Choosing moments to bound the energy of a five-site piece of the square lattice in the attractive Hubbard model

The sites, with one orbital each, lie on a square grid:

 1   2   3   4
     5

The four nearest-neighbour bonds are 1–2–3–4 and 2–5. The Hamiltonian is H = −t Σ hᵢⱼ + U Σ nᵢ↑nᵢ↓, where hᵢⱼ = Σσ (c†ᵢσ cⱼσ + h.c.) hops along a bond. Here t = 1 and U = −2, so energies are in units of t.

E₀ is the lowest energy of this finite lattice model with five electrons. Which of 10 families of constraints raise a lower bound on it most?

Bounds are rounded outwards (lower ones down, upper ones up). Unless stated otherwise, gaps and percentages come from the printed numbers.

The one-electron levels are ±1.848, ±0.765 and 0, so five free electrons leave an open shell, with one in the orbital at 0, at a total of −5.23. With the interaction, the best determinant found gives E₀ ≤ −7.54592, and a numerical eigenvector of spin 1/2 over 100 determinants gives E₀ ≤ −7.90067. Their difference, 0.35475, serves as the correlation energy.

A ground state chosen with total Sᶻ = ½ makes the matrix ⟨A†B⟩ positive semidefinite for A, B in any list of operators, and has ⟨A†(Σnᵢ − 5)⟩ = ⟨A†(Sᶻ − ½)⟩ = 0, so the least ⟨H⟩ under these conditions is a lower bound. The first list has 1, cᵢσ, nᵢ, nᵢ↑nᵢ↓, cᵢ↑cᵢ↓, the spins Sᵢ and their adjoints. Averaging over particle–hole conjugation and the symmetry (1↔5) leaves 63 unknown moments, and the bound is −9.22626, which up to rounding is the free value plus U for two pairs. No state has the optimal moments found. They make site 2 empty, single and double with probabilities p₀ = 0.500, p₁ = 0.000 and p₂ = 0.500, for which Cauchy–Schwarz limits √(⟨h₁₂⟩² + ⟨h₂₃⟩² + ⟨h₂₅⟩²) to √(8p₁)(√p₀ + √p₂) = 0.00, yet they have √(1.307² + 0.765² + 1.307²) = 2.00.

At site 2 the equations of motion are
  [c₂↑, H] = −c₁↑ − c₃↑ − c₅↑ − 2n₂↓c₂↑,
  [n₂↓c₂↑, H] = −2n₂↓c₂↑ − (n₂↓c₁↑ − S⁻₂c₁↓ + c†₁↓c₂↑c₂↓) − (n₂↓c₃↑ − S⁻₂c₃↓ + c†₃↓c₂↑c₂↓) − (n₂↓c₅↑ − S⁻₂c₅↓ + c†₅↓c₂↑c₂↓).
They suggest some of these 10 candidates, each taken together with adjoints, spin-rotated images and i ↔ j:
- Hubbard operators: nᵢ↓cᵢ↑ on the 5 sites
- bond hops: c†ᵢσ cⱼσ′ on the 4 bonds
- spin-dressed electrons: Sᶻᵢcⱼ↑ + S⁻ᵢcⱼ↓ on the 4 bonds
- charge-dressed electrons: nᵢcⱼ↑ on the 4 bonds
- pair-dressed holes: c†ⱼ↓cᵢ↑cᵢ↓ on the 4 bonds
- exchange operators: Sᵢ·Sⱼ on the 4 bonds
- spin twists: Sᵢ×Sⱼ on the 4 bonds
- distant spin dressings: Sᶻᵢcₖ↑ + S⁻ᵢcₖ↓ on the 4 pairs i, k two bonds apart
- distant charge dressings: nᵢcₖ↑ on the 4 pairs i, k two bonds apart
- two-site density matrices: ρ ⪰ 0 on the 4 bonds

Each round tries every candidate left. The table gives the share of the remaining gap that it closes, and the best is kept. A row ends when its family is kept. We stop after six rounds. Figures for sets whose bounds aren't printed use unrounded values.

candidate | round 1 | round 2 | round 3 | round 4 | round 5 | round 6
Hubbard operators | 86%
bond hops | 81% | 56% | 34% | 21% | 17% | 23%
spin-dressed electrons | 72% | 41% | 57%
charge-dressed electrons | 0% | 68%
pair-dressed holes | 0% | 64% | 47% | 55%
exchange operators | 0% | 0% | <0.1% | 0.3% | 0% | 0.4%
spin twists | 0% | 0% | 0.1% | 1% | 0% | 0%
distant spin dressings | 7% | 25% | 15% | 23% | 40%
distant charge dressings | 1% | 33% | 35% | 19% | 32% | 54%
two-site density matrices | 57% | 51% | 28% | 7% | 1% | 5%

round | added | moments | largest block | seconds for the kept set | E₀ ≥ | gap/correlation energy
1 | Hubbard operators | 83 | 8 | 0.04 | −8.09013 | 53%
2 | charge-dressed electrons | 124 | 14 | 0.04 | −7.96046 | 17%
3 | spin-dressed electrons | 180 | 20 | 0.06 | −7.92638 | 7.2%
4 | pair-dressed holes | 239 | 26 | 0.09 | −7.91219 | 3.2%
5 | distant spin dressings | 324 | 31 | 0.1 | −7.90759 | 2.0%
6 | distant charge dressings | 376 | 34 | 0.2 | −7.90384 | 0.89%

The charge-dressed electrons work together with the Hubbard operators: they raise the bound by under 0.001 in round 1, but by 0.12967 in round 2. Once the Hubbard operators are in, the gain from bond hops falls from 1.080 to 0.105. Leaving one family out of the final set multiplies its gap by 26 (Hubbard operators), 4.4 (charge-dressed electrons), 4.8 (spin-dressed electrons), 2.4 (pair-dressed holes), 2.5 (distant spin dressings) and 2.2 (distant charge dressings).

Here are some uncertified moments of the optima found, beside the symmetry-averaged trial state's. Spin correlations are left out where the energy needn't fix them yet.

moment | round 1 | round 2 | round 6 | trial state
⟨n₁↑n₁↓⟩ | 0.348 | 0.293 | 0.279 | 0.277
⟨n₂↑n₂↓⟩ | 0.291 | 0.288 | 0.287 | 0.286
⟨n₃↑n₃↓⟩ | 0.339 | 0.338 | 0.336 | 0.335
⟨n₄↑n₄↓⟩ | 0.358 | 0.359 | 0.351 | 0.350
⟨h₁₂⟩ | 1.215 | 1.196 | 1.210 | 1.213
⟨h₂₃⟩ | 0.805 | 0.838 | 0.762 | 0.755
⟨h₃₄⟩ | 1.488 | 1.589 | 1.659 | 1.667
⟨S₁·S₂⟩ | – | – | −0.082 | −0.082
⟨S₂·S₃⟩ | – | – | −0.043 | −0.044
⟨S₃·S₄⟩ | – | – | −0.178 | −0.180

The mean occupations per one-electron orbital, each rounded on its own, are:

level | round 1 | round 2 | round 6 | trial state
−1.848 | 1.964 | 1.964 | 1.949 | 1.949
−0.765 | 1.757 | 1.820 | 1.871 | 1.876
0.000 | 1.000 | 1.000 | 1.000 | 1.000
0.765 | 0.243 | 0.180 | 0.129 | 0.124
1.848 | 0.036 | 0.036 | 0.051 | 0.051

With the multipliers checked in interval arithmetic, the families kept give −7.90384 ≤ E₀ ≤ −7.90067. For other values of U, here is the bracket with the first list and Hubbard operators, and the share of it that one more family closes.

U | −8 | 1 | 2 | 4 | 8 | 16
E₀ ≤ | −18.616 | −4.214 | −3.417 | −2.344 | −1.347 | −0.703
E₀ ≥ | −19.359 | −4.255 | −3.551 | −2.605 | −1.620 | −0.884
bond hops | 40% | 17% | 25% | 29% | 23% | 16%
spin-dressed electrons | 44% | 73% | 76% | 76% | 76% | 79%
charge-dressed electrons | 64% | 56% | 43% | 28% | 22% | 18%
pair-dressed holes | 57% | 37% | 30% | 17% | 10% | 7%
exchange operators | 0% | 0% | 0% | 0% | 0% | 0%
spin twists | 0% | 0% | 0% | 0% | 0% | 0%
distant spin dressings | 12% | 54% | 53% | 37% | 21% | 9%
distant charge dressings | 18% | 27% | 18% | 8% | 2% | 0.2%
two-site density matrices | 64% | 9% | 14% | 9% | 5% | 2%